Raising a 2-RDM bound without knowing the answer: two C–C π bonds and one C–C σ bond of triacetylene with its C4–C5 bond stretched to 1.75 Å

Triacetylene (C₆H₂, SMILES C#CC#CC#C, with its heavy atoms numbered from the left), with its C4–C5 bond stretched from 1.35 to 1.75 Å. It lies along z. Bond lengths in Å: C3–C4 1.22. We keep 6 electrons in 6 localized RHF/6-31G orbitals, and freeze the other 32. Filled in the mean field: 1 = σ(C4–C5), 2 = πx(C3–C4), 3 = πy(C3–C4). Empty: 4 = σ*(C4–C5), 5 = πx*(C3–C4), 6 = πy*(C3–C4).

H = Σ h_pq E_pq + ½ Σ (pq|rs)(E_pq E_rs − δ_qr E_ps), where E_pq = a_p†a_q + b_p†b_q, and a and b annihilate up and down electrons. Our bounds are for this finite model, defined by these rounded integrals, with h_pq = h_qp, (pq|rs) = (qp|rs) = (rs|pq) and all others zero. All energies are in millihartree.
h11 = −2672, h22 = −2420, h33 = −2420, h44 = −2094, h55 = −2101, h66 = −2101, h14 = −317, h25 = 184, h36 = 184
(11|11) = 616, (11|22) = 341, (11|33) = 341, (11|44) = 616, (11|55) = 369, (11|66) = 369, (22|22) = 469, (22|33) = 432, (22|44) = 356, (22|55) = 481, (22|66) = 445, (33|33) = 469, (33|44) = 356, (33|55) = 445, (33|66) = 481, (44|44) = 656, (44|55) = 388, (44|66) = 388, (55|55) = 514, (55|66) = 473, (66|66) = 514
(12|12) = 18, (13|13) = 18, (14|14) = 167, (15|15) = 26, (16|16) = 26, (23|23) = 19, (24|24) = 15, (25|25) = 138, (26|26) = 14, (34|34) = 15, (35|35) = 14, (36|36) = 138, (45|45) = 26, (46|46) = 26, (56|56) = 20
(11|14) = 2, (11|25) = −107, (11|36) = −107, (22|14) = 86, (22|25) = 4, (22|36) = 3, (33|14) = 86, (33|25) = 3, (33|36) = 4, (44|14) = −2, (44|25) = −115, (44|36) = −115, (55|14) = 99, (55|25) = 3, (55|36) = 2, (66|14) = 99, (66|25) = 2, (66|36) = 3
(12|15) = −20, (12|24) = 15, (12|45) = −20, (13|16) = −20, (13|34) = 15, (13|46) = −20, (14|25) = −40, (14|36) = −40, (15|24) = −17, (15|45) = 25, (16|34) = −17, (16|46) = 25, (23|56) = 18, (24|45) = −18, (25|36) = 110, (26|35) = 14, (34|46) = −18

We want a good lower bound on the energy E of the lowest singlet, and will compare with a trial state only at the end. The variational 2-RDM (two-electron reduced density matrix) lower bound, or bootstrap, is a semidefinite program. Its unknowns are the one- and two-body moments (expectation values), and it minimizes ⟨H⟩ under conditions that the true state meets. The moments that it finds, the minimizer, need not be those of any state. They can be taken real, and averaged over spin rotations and the changes of orbitals' signs that leave H unchanged. We start with the sum rules ⟨N⟩ = 6, ⟨E_pq N⟩ = 6⟨E_pq⟩ and ⟨S²⟩ = 0, and with ⟨O†O⟩ ≥ 0 for every O that removes two electrons (the P condition), adds two (Q) or moves one (G). At each step we try further conditions, going on to larger ones, up to a limit, if none gains much. We shortlist them by their results, and from that list keep the cheapest that gains at least half as much as the best.

For orbital 1, say, α1 = a1†a1, β1 = b1†b1, α1′ = 1 − α1, n1 = E11, m1 = 2 − n1, S1 is its spin, and z1, s1 and d1 project on zero, single and double occupation. Numbers are computed in floating point unless they are called proved. Proved bounds are rounded outwards. Unproved energies and gains can be off by 1 in their last digit, as we round them so that they add up. Working uses the printed numbers, an expectation value given without working uses the unrounded moments, and a 0 may be a small number rounded.

Step 1. P, Q and G give −9223.374. We show a few of the moments, rounded, in units of 10⁻⁴.
moment | meaning | minimizer
m2 | holes in πx(C3–C4) | 637
m3 | holes in πy(C3–C4) | 637
n5 | electrons in πx*(C3–C4) | 636
m2n5 | holes in πx(C3–C4) times electrons in πx*(C3–C4) | 1037
m3n6 | holes in πy(C3–C4) times electrons in πy*(C3–C4) | 1037
m1n4 | holes in σ(C4–C5) times electrons in σ*(C4–C5) | 789
S2·S5 | spin correlation of πx(C3–C4) and πx*(C3–C4) | −145
S3·S6 | spin correlation of πy(C3–C4) and πy*(C3–C4) | −145
S5·S6 | spin correlation of πx*(C3–C4) and πy*(C3–C4) | −93
E52E63 | electrons from πx(C3–C4) to πx*(C3–C4) and from πy(C3–C4) to πy*(C3–C4) | −2984
E52² | a pair from πx(C3–C4) to πx*(C3–C4) | −2683
E63² | a pair from πy(C3–C4) to πy*(C3–C4) | −2683

Erdahl's T1 condition is ⟨O†O + OO†⟩ ≥ 0 for any sum O of products of three annihilators. The three-body terms cancel. T2 is like T1, but for products of a creator followed by two annihilators. The negative eigenvalues of the whole T1 matrix, over spin orbitals, add up to −1147 in those units, with most weight on products of the orbitals 145 (11%), 146 (11%), 235 (6%) and 236 (6%). Those of T2 add up to −5692, led by 1†14 (4%), 4†14 (4%), 2†14 (4%) and 3†14 (4%).

To find the numbered tests, we scan thousands of simple inequalities at the minimizer, and pick a few that it breaks, favouring short ones with a large estimated gain.

(1) The spin of σ(C4–C5) can't pair fully with πx(C3–C4) and πy(C3–C4) at once. They have spin j ≤ 1, and its product with a spin ½ is at least −(j + 1)/2. So S1·(S2 + S3) ≥ −s1.
⟨s1 + S1·S2 + S1·S3⟩ = 7 + (−14) + (−14) = −21, which is impossible.

(2) X = β3′ + β4 − α1′ takes integer values, so X(X − 1) ≥ 0.
⟨½X(X − 1)⟩ = ⟨α1′ − α1′β3′ − α1′β4 + β3′β4⟩ = 198 − 47 − 197 + 34 = −12, which is impossible.

T2′ extends T2 by letting each of its two squares add its own single annihilators, on any of the same orbitals, to O. Braces limit O to some orbitals. Three sets in braces give the orbitals for each of O's three factors. Doublet or quartet limits O to that spin. We can ask that a few orbitals have a positive reduced density matrix, with only the electron numbers and spins that the other orbitals can complete. Its higher moments are new unknowns, shared with any other condition on those orbitals. Occupation probabilities are only the diagonal of a density matrix: each pattern of up and down electrons on the orbitals gets a nonnegative probability.
A condition's cost is its number of Lagrange multipliers: one for an equation or inequality, and r(r + 1)/2 for each spin block with r rows, which makes 2034 for P, Q and G. Its least eigenvalue is that of its matrix at the current minimizer, in the moments' units, with a row for each distinct product of operators. Its gain is the rise in the bound when we add it and solve again. A density matrix has a row for each allowed state. Higher moments are chosen to make the least eigenvalue as large as possible, even where kept conditions share them.
To search for good orbitals for a type of condition, we estimate the gains of many choices, solve with up to three of the most promising, and list the best. Other candidates may just take the orbitals of a numbered test. In all we solve with 21 conditions, and list 10.
condition | cost | least eigenvalue | gain
(1) alone | 1 | – | 0.087
(2) alone | 1 | – | 0.048
T1 on {1,4} | 3 | −1.2 | 0.044
quartet T2 on {1,2} | 3 | −6.0 | 0.006
occupation probabilities of {1,3,4} | 36 | −0.74 | 0.050
quartet T1 on {1,2,3,4,6} | 55 | −4.3 | 0.039
doublet T2 on {2,3,5,6}†{1}{1,4} | 78 | −31 | 0.885
T2′ on {1,5} | 81 | −14 | 0.014
density matrix of {1,2,3} | 105 | −0.67 | 0.087
density matrix of {1,3,4} | 105 | −2.2 | 0.302
We keep doublet T2 on {2,3,5,6}†{1}{1,4}, and the bound rises to −9222.489.

Step 2. From here on we mostly pick moments that have changed a lot, or that a test below depends on.
moment | meaning | last minimizer | minimizer
d4 | σ*(C4–C5) doubly occupied | 197 | 168
m1 | holes in σ(C4–C5) | 396 | 385
S4·S5 | spin correlation of σ*(C4–C5) and πx*(C3–C4) | −8 | −25
S4·S6 | spin correlation of σ*(C4–C5) and πy*(C3–C4) | −8 | −25
E42² | a pair from πx(C3–C4) to σ*(C4–C5) | 208 | −96

The negative eigenvalues of T1 add up to −843, led by 145 (10%), 146 (10%), 235 (7%) and 236 (7%). Those of T2 add up to −3872, led by 1†14 (5%), 2†14 (4%), 3†14 (4%) and 1†15 (3%).

(3) The spin of πx*(C3–C4) can couple to σ(C4–C5) only while that holds one electron, and S1·S5 is −¾ in a singlet and ¼ in a triplet. So S1·S5 ≤ ¼ s1.
⟨¼ s1 − S1·S5⟩ = ¼(13) − 11 = −7.75, which is impossible.

(4) W = 2 S1·S2 + S1·S3 vanishes unless σ(C4–C5) has an unpaired electron. If only orbital 2 has one too, W ≥ −3/2, and if only 3 has, W ≥ −¾. If both have, W is ¾ in the quartet and −¾ ± ½√3 in the doublets. So, rounding down, W ≥ −(13/8) s1.
⟨(13/8) s1 + 2 S1·S2 + S1·S3⟩ = (13/8)(13) + 2(−16) + (−16) ≈ −26.9, which is impossible.

(5) This tests the amplitude for moving a pair from σ*(C4–C5) to πx*(C3–C4) with the T1 operators u = a1a4b4, v = a1a5b5 and w = a1a6b6, writing (u,v) for ⟨u†v + vu†⟩.
(u,u) = ⟨α1α4β4 + α1′α4′β4′⟩ = ⟨α1′ − α1′α4 − α1′β4 + α4β4⟩ = 193 − 185 − 185 + 168 = −9, which is already impossible
(v,v) = ⟨α1α5β5 + α1′α5′β5′⟩ = ⟨α1′ − α1′α5 − α1′β5 + α5β5⟩ = 193 − 41 − 49 + 195 = 298
(w,w) = ⟨α1α6β6 + α1′α6′β6′⟩ = ⟨α1′ − α1′α6 − α1′β6 + α6β6⟩ = 193 − 41 − 49 + 195 = 298
(u,v) = ⟨a5†b5†b4a4⟩ = 47
(u,w) = ⟨a6†b6†b4a4⟩ = 47
(v,w) = ⟨a6†b6†b5a5⟩ = 42
For O = 9u − v − w, (O,O) = 81(−9) + 298 + 298 − 18(47) − 18(47) + 2(42) = −1741, which is impossible.

We solve with 19 conditions, and list 10.
condition | cost | least eigenvalue | gain
(3) alone | 1 | – | 0.036
(5) with any coefficients | 6 | −21 | 0.309
density matrix of {1,5} | 15 | −3.8 | 0.036
T1 on {1,4,6} | 37 | −17 | 0.427
quartet T2 on {1,2,3} | 45 | −5.5 | 0.069
T1 on {1}{4,5,6}{4,5,6} | 51 | −21 | 0.481
T2′ on {1,5} | 81 | −9.1 | 0.022
density matrix of {1,3,4} | 105 | −1.5 | 0.479
(4) for every choice of orbitals | 120 | – | 0.119
T1 on {1,3}{4,6}{1,3,4,6} | 146 | −30 | 1.261
The last addition has raised the gain of the density matrix of {1,3,4} from 0.302 to 0.479. We keep T1 on {1,3}{4,6}{1,3,4,6}, and the bound rises to −9221.228.

Step 3.
moment | meaning | last minimizer | minimizer
m1n5 | holes in σ(C4–C5) times electrons in πx*(C3–C4) | 180 | 237
m1n6 | holes in σ(C4–C5) times electrons in πy*(C3–C4) | 180 | 68
n4n6 | electrons in σ*(C4–C5) times electrons in πy*(C3–C4) | 160 | 79
E21² | a pair from σ(C4–C5) to πx(C3–C4) | 108 | 137
E63E25 | electrons from πy(C3–C4) to πy*(C3–C4) and from πx*(C3–C4) to πx(C3–C4) | 793 | 776

The negative eigenvalues of T1 add up to −749, led by 145 (19%), 236 (10%), 125 (7%) and 256 (6%). Those of T2 add up to −3293, led by 2†14 (5%), 1†14 (4%), 5†25 (4%) and 1†12 (3%).

(6) This tests the amplitude for moving two electrons from πx(C3–C4) and σ*(C4–C5) to σ(C4–C5) and πx*(C3–C4) with the T1 operators u = b1a2a5, v = a1b1a4 and w = a2b2a4.
(u,u) = ⟨β1α2α5 + β1′α2′α5′⟩ = ⟨α5 + β1′α2′ − β1′α5 − α2′α5⟩ = 313 + 53 − 65 − 296 = 5
(v,v) = ⟨α1β1α4 + α1′β1′α4′⟩ = ⟨α4 + α1′β1′ − α1′α4 − β1′α4⟩ = 193 + 174 − 177 − 176 = 14
(w,w) = ⟨α2β2α4 + α2′β2′α4′⟩ = ⟨α4 + α2′β2′ − α2′α4 − β2′α4⟩ = 193 + 196 − 42 − 44 = 303
(u,v) = ⟨−a2†a5†a4a1⟩ = −6
(u,w) = ⟨−a5†b1†b2a4⟩ = −81
(v,w) = ⟨a2†b2†b1a1⟩ = 69
For O = 6u − 3v + 2w, (O,O) = 36(5) + 9(14) + 4(303) − 36(−6) + 24(−81) − 12(69) = −1038, which is impossible.

(7) X = β4 + β5 − α1′ takes integer values, so X(X − 1) ≥ 0.
⟨½X(X − 1)⟩ = ⟨α1′ − α1′β4 − α1′β5 + β4β5⟩ = 189 − 176 − 65 + 38 = −14, which is impossible.

We solve with 19 conditions, and list 10.
condition | cost | least eigenvalue | gain
(6) with any coefficients | 6 | −20 | 0.485
occupation probabilities of {1,4,5} | 36 | −0.86 | 0.078
T1 on {1,4,5} | 37 | −23 | 0.269
T1 on {1}{4,5,6}{4,5,6} | 51 | −23 | 0.204
(7) for every choice of orbitals | 60 | – | 0.078
T2′ on {1,5} | 81 | −9.3 | 0.012
density matrix of {1,4,5} | 105 | −1.6 | 0.442
doublet T2 on {1,2,5}†{4}{1,2,4} | 120 | −29 | 0.449
quartet T1 | 210 | −5.2 | 0.088
T1 on {1,2,4,5} | 220 | −39 | 1.350
We keep T1 on {1,2,4,5}, and the bound rises to −9219.878.

Step 4. The unit is now 10⁻⁵.
moment | meaning | last minimizer | minimizer
m1m2 | holes in σ(C4–C5) times holes in πx(C3–C4) | 1954 | 676
m1n5 | holes in σ(C4–C5) times electrons in πx*(C3–C4) | 2372 | 727
E51E24 | electrons from σ(C4–C5) to πx*(C3–C4) and from σ*(C4–C5) to πx(C3–C4) | 296 | −124
E61E43 | electrons from σ(C4–C5) to πy*(C3–C4) and from πy(C3–C4) to σ*(C4–C5) | 6826 | 5858
E63E25 | electrons from πy(C3–C4) to πy*(C3–C4) and from πx*(C3–C4) to πx(C3–C4) | 7762 | 7625

The negative eigenvalues of T1 add up to −2078, led by 236 (7%), 235 (7%), 256 (6%) and 356 (6%). Those of T2 add up to −12101, led by 6†36 (5%), 5†25 (4%), 1†14 (4%) and 3†36 (3%).

(8) This tests the amplitude for moving two electrons from πx(C3–C4) and σ*(C4–C5) to σ(C4–C5) and πx*(C3–C4) with the T1 operators u = b1a2a5, v = a1b1a4, w = b1a3a6 and x = a2b2a4.
(u,u) = ⟨β1α2α5 + β1′α2′α5′⟩ = ⟨α5 + β1′α2′ − β1′α5 − α2′α5⟩ = 268
(v,v) = ⟨α1β1α4 + α1′β1′α4′⟩ = ⟨α4 + α1′β1′ − α1′α4 − β1′α4⟩ = 36
(w,w) = ⟨β1α3α6 + β1′α3′α6′⟩ = ⟨α6 + β1′α3′ − β1′α6 − α3′α6⟩ = 270
(x,x) = ⟨α2β2α4 + α2′β2′α4′⟩ = ⟨α4 + α2′β2′ − α2′α4 − β2′α4⟩ = 3385
(u,v) = ⟨−a2†a5†a4a1⟩ = −70
(u,w) = ⟨a3†a6†a5a2⟩ = −151
(u,x) = ⟨−a5†b1†b2a4⟩ = −852
(v,w) = ⟨−a3†a6†a4a1⟩ = −65
(v,x) = ⟨a2†b2†b1a1⟩ = 306
(w,x) = 0
For O = 6u + 4v + 4w + x, (O,O) = 36(268) + 16(36) + 16(270) + 3385 + 48(−70) + 48(−151) + 12(−852) + 32(−65) + 8(306) + 8(0) = −2535, which is impossible.

We solve with 31 conditions, and list 12. From a long list like this one we also drop some at random, but never the best of all.
condition | cost | least eigenvalue | gain
(8) alone | 1 | – | 0.165
(6) with any coefficients | 6 | 7.2 | 0.000
(8) with any coefficients | 10 | −37 | 0.205
occupation probabilities of {1,3,4} | 36 | 1.6 | 0.000
quartet T1 | 210 | −16 | 0.013
quartet T2 on {3,4,5,6} | 300 | −76 | 0.178
doublet T2 on {3,6}†{1,2,4,5}{1,2,4,5} | 528 | −46 | 0.044
T1 on {4,5}{1,5,6}{1,2,3,4} | 808 | −69 | 0.550
density matrix of {1,3,4,6} | 860 | −3.7 | 0.435
T1 on {1,3,4,5,6} | 875 | −55 | 0.240
doublet T2 on {1,2,3,5}†{5,6}{1,2,3,6} | 1830 | −152 | 0.472
T2 on {1,2,3}†{1,2,3}{4,5,6} | 1863 | −166 | 0.975
The last addition has cut the gain of (6) with any coefficients from 0.485 to 0.000. We keep T1 on {4,5}{1,5,6}{1,2,3,4}, and the bound rises to −9219.328.

Step 5. The unit is now 10⁻⁴.
moment | meaning | last minimizer | minimizer
m3 | holes in πy(C3–C4) | 624 | 615
m1m2 | holes in σ(C4–C5) times holes in πx(C3–C4) | 68 | 45
n4n6 | electrons in σ*(C4–C5) times electrons in πy*(C3–C4) | 73 | 58
S5·S6 | spin correlation of πx*(C3–C4) and πy*(C3–C4) | −88 | −81
E62E53 | electrons from πx(C3–C4) to πy*(C3–C4) and from πy(C3–C4) to πx*(C3–C4) | 464 | 550

The negative eigenvalues of T1 add up to −105, led by 336 (10%), 366 (9%), 236 (8%) and 144 (8%). Those of T2 add up to −748, led by 6†36 (6%), 5†25 (4%), 1†14 (4%) and 3†36 (3%).

(9) This tests the amplitude for moving two electrons from πy(C3–C4) and σ*(C4–C5) to σ(C4–C5) and πy*(C3–C4) with the T1 operators u = a3b4a6, v = a2b4a5, w = a1a6b6 and x = a1a5b5.
(u,u) = ⟨α3β4α6 + α3′β4′α6′⟩ = ⟨α3′ − α3′β4 − α3′α6 + β4α6⟩ = 307 − 17 − 288 + 23 = 25
(v,v) = ⟨α2β4α5 + α2′β4′α5′⟩ = ⟨α2′ − α2′β4 − α2′α5 + β4α5⟩ = 306 − 14 − 286 + 20 = 26
(w,w) = ⟨α1α6β6 + α1′α6′β6′⟩ = ⟨α1′ − α1′α6 − α1′β6 + α6β6⟩ = 185 − 14 − 17 + 181 = 335
(x,x) = ⟨α1α5β5 + α1′α5′β5′⟩ = ⟨α1′ − α1′α5 − α1′β5 + α5β5⟩ = 185 − 14 − 17 + 181 = 335
(u,v) = ⟨a3†a6†a5a2⟩ = −12
(u,w) = ⟨−a1†b6†b4a3⟩ = −83
(u,x) = 0
(v,w) = 0
(v,x) = ⟨−a1†b5†b4a2⟩ = −78
(w,x) = ⟨a6†b6†b5a5⟩ = 55
For O = 14u + 11v + 3w + 2x, (O,O) = 196(25) + 121(26) + 9(335) + 4(335) + 308(−12) + 84(−83) + 56(0) + 66(0) + 44(−78) + 12(55) = −1039, which is impossible.

The stability condition is ⟨[O†, [H, O]]⟩ ≥ 0 for every combination O of the E_pq, which keeps N and S and so can't lower the energy.
We solve with 18 conditions, and list 10.
condition | cost | least eigenvalue | gain
(9) alone | 1 | – | 0.084
occupation probabilities of {3,5,6} | 36 | 0.23 | 0.000
quartet T1 | 210 | 0 | 0.000
quartet T2 on {3,4,5,6} | 300 | −2.0 | 0.049
stability condition | 666 | – | 0.003
doublet T2 on {1,2,3}†{2,5,6}{1,3,5,6} | 1830 | −7.5 | 0.168
T2 on {1,2,3}†{1,2,3}{4,5,6} | 1863 | −10 | 0.488
all of T1 | 2695 | −9.7 | 0.589
T2′ on {1,3,4,6} | 2928 | −9.8 | 0.171
T2′ on {2,3,4,5,6}†{2,3,5}{2,3,4,6} | 7140 | −11 | 0.289
We keep T2 on {1,2,3}†{1,2,3}{4,5,6}, and the bound rises to −9218.840.

Step 6.
moment | meaning | last minimizer | minimizer
n6 | electrons in πy*(C3–C4) | 615 | 608
z3 | πy(C3–C4) empty | 181 | 172
S1·S5 | spin correlation of σ(C4–C5) and πx*(C3–C4) | 5 | 0
S3·S4 | spin correlation of πy(C3–C4) and σ*(C4–C5) | 6 | 0
E62E53 | electrons from πx(C3–C4) to πy*(C3–C4) and from πy(C3–C4) to πx*(C3–C4) | 550 | 630

The negative eigenvalues of T1 add up to −62, led by 336 (12%), 366 (10%), 225 (7%) and 144 (6%). Those of T2 add up to −379, led by 6†36 (7%), 5†25 (6%), 3†36 (3%) and 3†14 (3%).

(10) This tests the amplitude for moving two electrons from πx(C3–C4) and πx*(C3–C4) to πy(C3–C4) and πy*(C3–C4) with the T1 operators u = a3b3a6, v = b1a3a4, w = b2a3a5 and x = a2b2a6.
(u,u) = ⟨α3β3α6 + α3′β3′α6′⟩ = ⟨α6 + α3′β3′ − α3′α6 − β3′α6⟩ = 5
(v,v) = ⟨β1α3α4 + β1′α3′α4′⟩ = ⟨α4 + β1′α3′ − β1′α4 − α3′α4⟩ = 26
(w,w) = ⟨β2α3α5 + β2′α3′α5′⟩ = ⟨α5 + β2′α3′ − β2′α5 − α3′α5⟩ = 159
(x,x) = ⟨α2β2α6 + α2′β2′α6′⟩ = ⟨α6 + α2′β2′ − α2′α6 − β2′α6⟩ = 341
(u,v) = ⟨−a6†b3†b1a4⟩ = −7
(u,w) = ⟨−a6†b3†b2a5⟩ = 30
(u,x) = ⟨a3†b3†b2a2⟩ = 43
(v,w) = ⟨a5†b2†b1a4⟩ = 7
(v,x) = 0
(w,x) = ⟨−a2†a6†a5a3⟩ = 228
For O = 8u + 3v − 3w + x, (O,O) = 64(5) + 9(26) + 9(159) + 341 + 48(−7) − 48(30) + 16(43) − 18(7) + 6(0) − 6(228) = −256, which is impossible.

We solve with 9 conditions, and list 7.
condition | cost | least eigenvalue | gain
(10) alone | 1 | – | 0.031
quartet T1 | 210 | 0 | 0.000
all of T1 | 2695 | −8.0 | 0.356
T2′ on {1,3,4,6} | 2928 | −5.2 | 0.106
quartet T2 | 4095 | −5.9 | 0.243
T2′ on {1,2,3,4,5,6}†{2,3}{1,2,3,4,5,6} | 10263 | −8.5 | 0.813
T2′ on {1,3,4,5,6} | 10455 | −5.8 | 0.159
We keep T2′ on {1,2,3,4,5,6}†{2,3}{1,2,3,4,5,6}, and the bound rises to −9218.027.

Step 7.
moment | meaning | last minimizer | minimizer
m3 | holes in πy(C3–C4) | 605 | 592
S2·S5 | spin correlation of πx(C3–C4) and πx*(C3–C4) | −148 | −124
S3·S6 | spin correlation of πy(C3–C4) and πy*(C3–C4) | −148 | −125
E61² | a pair from σ(C4–C5) to πy*(C3–C4) | −314 | −383
E63E25 | electrons from πy(C3–C4) to πy*(C3–C4) and from πx*(C3–C4) to πx(C3–C4) | 747 | 699

The negative eigenvalues of T2 add up to −175, led by 1†14 (7%), 6†14 (5%), 4†14 (5%) and 3†14 (4%).

We solve with 4 conditions, and list 3.
condition | cost | least eigenvalue | gain
density matrix of {1,3,4,6} | 860 | −0.19 | 0.231
quartet T2 | 4095 | −3.2 | 0.155
doublet T2 on {1,2,3,5,6}†{1,5,6}{1,2,3,4,6} | 8515 | −2.9 | 0.090
We keep the density matrix of {1,3,4,6}, and the bound rises to −9217.796.

We stop here, as the conditions' gains have become small next to their total so far.

How much is still missing? The bound has risen by 5.578, while the sum of T2's negative eigenvalues, in units of 10⁻⁴, has gone from −5692 to −114. But that sum can't see what T2 itself misses, so a small one doesn't mean a small gap. To know, we need an upper bound.
A configuration lists the number of electrons in each orbital. The upper bound comes from a trial state, here the lowest singlet eigenvector, at −9216.579. Its main configurations, with their weights rounded down, are 222000 92.7%, 211011 1.9%, 202020 1.5%, 220002 1.5%, 022200 1.3%, 112110 0.25%. So the gap was 6.795 and is now 1.217, with 82% of it closed.

These seven additions cost 14238. Leaving out each addition in turn would lose 0.000, 0.000, 0.104, 0.103, 0.064, 0.716 and 0.231. So T1 on {1,3}{4,6}{1,3,4,6}, for one, could now be dropped. For comparison, P, Q and G would leave 2.160 with all of T1 at a cost of 2695, or 0.611 with all of T2′ at a cost of 30201.

For the conditions that we kept, the Lagrange multipliers write H as a constant plus terms with nonnegative expectation values (a sum-of-squares certificate, too long to print). Rounding them and the trial state, checking in exact arithmetic and rounding the result outwards proves −9217.797 ≤ E ≤ −9216.579.
Evaluating the certificate in the trial state shows where the remaining gap is, rounded so as to add up: 0.042 in P, 0.049 in Q, 0.470 in G, 0.086 in T1 on {1,2,4,5}, 0.060 in T1 on {4,5}{1,5,6}{1,2,3,4}, 0.088 in T2 on {1,2,3}†{1,2,3}{4,5,6}, 0.354 in T2′ on {1,2,3,4,5,6}†{2,3}{1,2,3,4,5,6} and 0.068 in the density matrix of {1,3,4,6}. The other conditions have under 0.001 each.